A donor in a parabolic wire and a transverse magnetic field

The confinement has ω_x = 0.25 and ω_z = 0.25, and B = 1 lies along z. In effective atomic units and without spin, H = ½(p + A)² + 0.03125x² + 0.03125z² − 1/r, with A = (0, x, 0). Enclose E, the second level with even parity under (x, y) → (−x, −y) and even parity under z → −z, in the 3D continuum.

Bounds, including intermediate ones, are rounded outwards (lower ones down, upper ones up), and each ε up to which W ≥ 0 is proved is rounded down. Gaps and percentages come from the printed numbers.

Expanded, H = H₀ − 1/r with H₀ = ½p² + 0.53125x² + 0.03125z² + x p_y. Its normal modes have Ω⁴ − 1.0625Ω² = 0, or Ω = 0 and 1.0308; Ω = 0.25 along z. So its spectrum in the sector starts at E₀ ≈ 0.6404.

Giving 0.027p² to the attraction puts its level n = 2 at −0.125/0.054. Then H₀ − 0.027p² has Ω⁴ − 1.00513Ω² = 0, or Ω = 0 and 1.0026; Ω = 0.24316 along z, so it's at least 0.6228. Together, E ≥ −1.6921.

To prove E ≥ ε, show that H − ε has at most one negative eigenvalue. For a share t of the kinetic energy, write H − ε = [t(p² + λ²)/2 − 1/r] + W. The bracket is diagonal in the Sturmians, which are Coulomb functions with the common exponent λ and ⟨1/r⟩ = 1. Its entries are tλn − 1, with n = radial nodes + ℓ + 1, so only the first few are negative. If W ≥ 0, then W ≥ WP(PWP)⁻¹PW for any projector P (Aronszajn), and with P on a few Sturmians that leaves a finite matrix. For one function φ, with w = ⟨s, Wφ⟩ on each Sturmian s, the determinant changes sign, so that one negative eigenvalue is lifted, if ⟨φ, Wφ⟩ + Σw²/(tλn − 1) < 0. Sturmians left out of a table have w = 0.

Take t = 0.053, λ = 7 and ε = −0.68. Then H₀ − 0.0265p² has Ω⁴ − 1.00619Ω² = 0, or Ω = 0 and 1.00309; Ω = 0.243285 along z, so it's at least 0.62318. That is at least ε + tλ²/2 = 0.6185, so W ≥ 0. For the single Sturmian φ with nℓ, m = 2s, 0,
  Wφ = [13.258/r − 23.82 + 0.53125x² + 0.03125z² + x p_y]φ.
The table has each operator's element between s and φ at λ = 1. By scaling, w is their sum with the weights −23.82/7 ≈ −3.4029, 0.53125/7³ ≈ 0.0015488, 0.03125/7³ ≈ 9.1108e-5 and 1/7 ≈ 0.14286, plus 13.258 for s = φ.
s (nℓ, m) | overlap | x² | z² | x p_y | w | tλn − 1 | w²/(tλn − 1)
1s, 0 | −√2/2 | −3√2/2 | −3√2/2 | 0 | 2.403 | −0.629 | −9.180
2s, 0 | 2 | 7 | 7 | 0 | 6.464 | −0.258 | −162.0
3s, 0 | −√6/2 | −4√6 | −4√6 | 0 | 4.152 | 0.113 | 152.6
3d, 2 | 0 | −15√2/4 | 0 | −√2/2 | −0.1092 | 0.113 | 0.1055
3d, 0 | 0 | 5√3/2 | −5√3 | 0 | 0.005917 | 0.113 | 3.1e-4
3d, −2 | 0 | −15√2/4 | 0 | √2/2 | 0.09280 | 0.113 | 0.07621
4s, 0 | 0 | 9√2/2 | 9√2/2 | 0 | 0.01044 | 0.484 | 2.3e-4
4d, 2 | 0 | 3√3 | 0 | √3/2 | 0.1318 | 0.484 | 0.036
4d, 0 | 0 | −3√2 | 6√2 | 0 | −0.005798 | 0.484 | 6.9e-5
4d, −2 | 0 | 3√3 | 0 | −√3/2 | −0.1157 | 0.484 | 0.028
5s, 0 | 0 | −√10/2 | −√10/2 | 0 | −0.002593 | 0.855 | 7.9e-6
5d, 2 | 0 | −√42/4 | 0 | 0 | −0.002509 | 0.855 | 7.4e-6
5d, 0 | 0 | √7/2 | −√7 | 0 | 0.001808 | 0.855 | 3.8e-6
5d, −2 | 0 | −√42/4 | 0 | 0 | −0.002509 | 0.855 | 7.4e-6
The last column and ⟨φ, Wφ⟩ = 6.464 add up to −12 < 0. That lifts one of the two negative eigenvalues, so E ≥ −0.68.

Now P takes all Sturmians with n ≤ N. The upper bound is Rayleigh–Ritz's in the same shells, with its own λ, and both are checked in interval arithmetic.
N | functions | λ | t | lower | upper | gap/binding | seconds, given λ
2 | 2 | 6.5 | 0.052 | −0.48 | 1.7 | 5.9 | 0.01
3 | 6 | 5 | 0.053 | −0.04 | 0.64 | 1.8 | 0.01
5 | 19 | 4 | 0.052 | 0.207 | 0.41 | 0.55 | 0.02
7 | 44 | 4 | 0.047 | 0.249 | 0.313 | 0.17 | 0.02
10 | 110 | 4 | 0.0452 | 0.2622 | 0.2784 | 0.044 | 0.09
14 | 280 | 4 | 0.0447 | 0.2683 | 0.2715 | 0.0087 | 0.5
17 | 489 | 4 | 0.04447 | 0.27021 | 0.27101 | 0.0022 | 2
With E₀ ≈ 0.640388, the binding energy obeys 0.36937 ≤ E₀ − E ≤ 0.37018, and relative gaps use its lower end. The earlier lower bounds fall short of the best upper one by 531% (shared kinetic energy) and 257% (one-function projection).

Keeping only the lowest angular momenta, at N = 14 and the same λ, with t searched afresh:
max ℓ | its weight in ψ at N = 17 (uncertified) | lower | upper
0 | 0.2161 | none found | 1.350
2 | 0.6108 | 0.199 | 0.45
4 | 0.1452 | 0.257 | 0.313
6 | 0.0236 | 0.2641 | 0.282
8 | 0.0036 | 0.2669 | 0.2741

At N = 14 and λ = 4, a small t leaves more Sturmians with tλn < 1, and a large t makes W ≥ 0 fail sooner:
t | 1/(tλ) | W ≥ 0 is proved up to ε = | lower
0.004 | 62.5 | 0.6071 | none found
0.01 | 25.0 | 0.5571 | none found
0.02 | 12.5 | 0.4739 | 0.14
0.0447 | 5.59 | 0.2683 | 0.2683
0.049 | 5.10 | 0.2325 | 0.2324

The best Ritz function's moments (uncertified) are ⟨1/r⟩ ≈ 0.436, ⟨x²⟩ ≈ 1.70, ⟨y²⟩ ≈ 3.85, ⟨z²⟩ ≈ 1.48 and ⟨L_z⟩ ≈ −1.12.

Other levels, bounded the same way:
sector | level | lower | upper | level − E ≥ | ≤
even m, odd in z | 1 | 0.42637 | 0.42657 | 0.15536 | 0.15636
odd m, even in z | 1 | 0.13259 | 0.13336 | −0.13842 | −0.13685
odd m, odd in z | 1 | 0.5397 | 0.5416 | 0.2686 | 0.2714
even m, even in z | 1 | −0.29391 | −0.29385 | −0.56492 | −0.56406

Varying a factor on the confining frequencies:
factor | E₀ | binding at least | at most
0.7 | 0.5951 | 0.3787 | 0.3880
1 | 0.6404 | 0.36937 | 0.37018
1.4 | 0.7047 | 0.3493 | 0.3516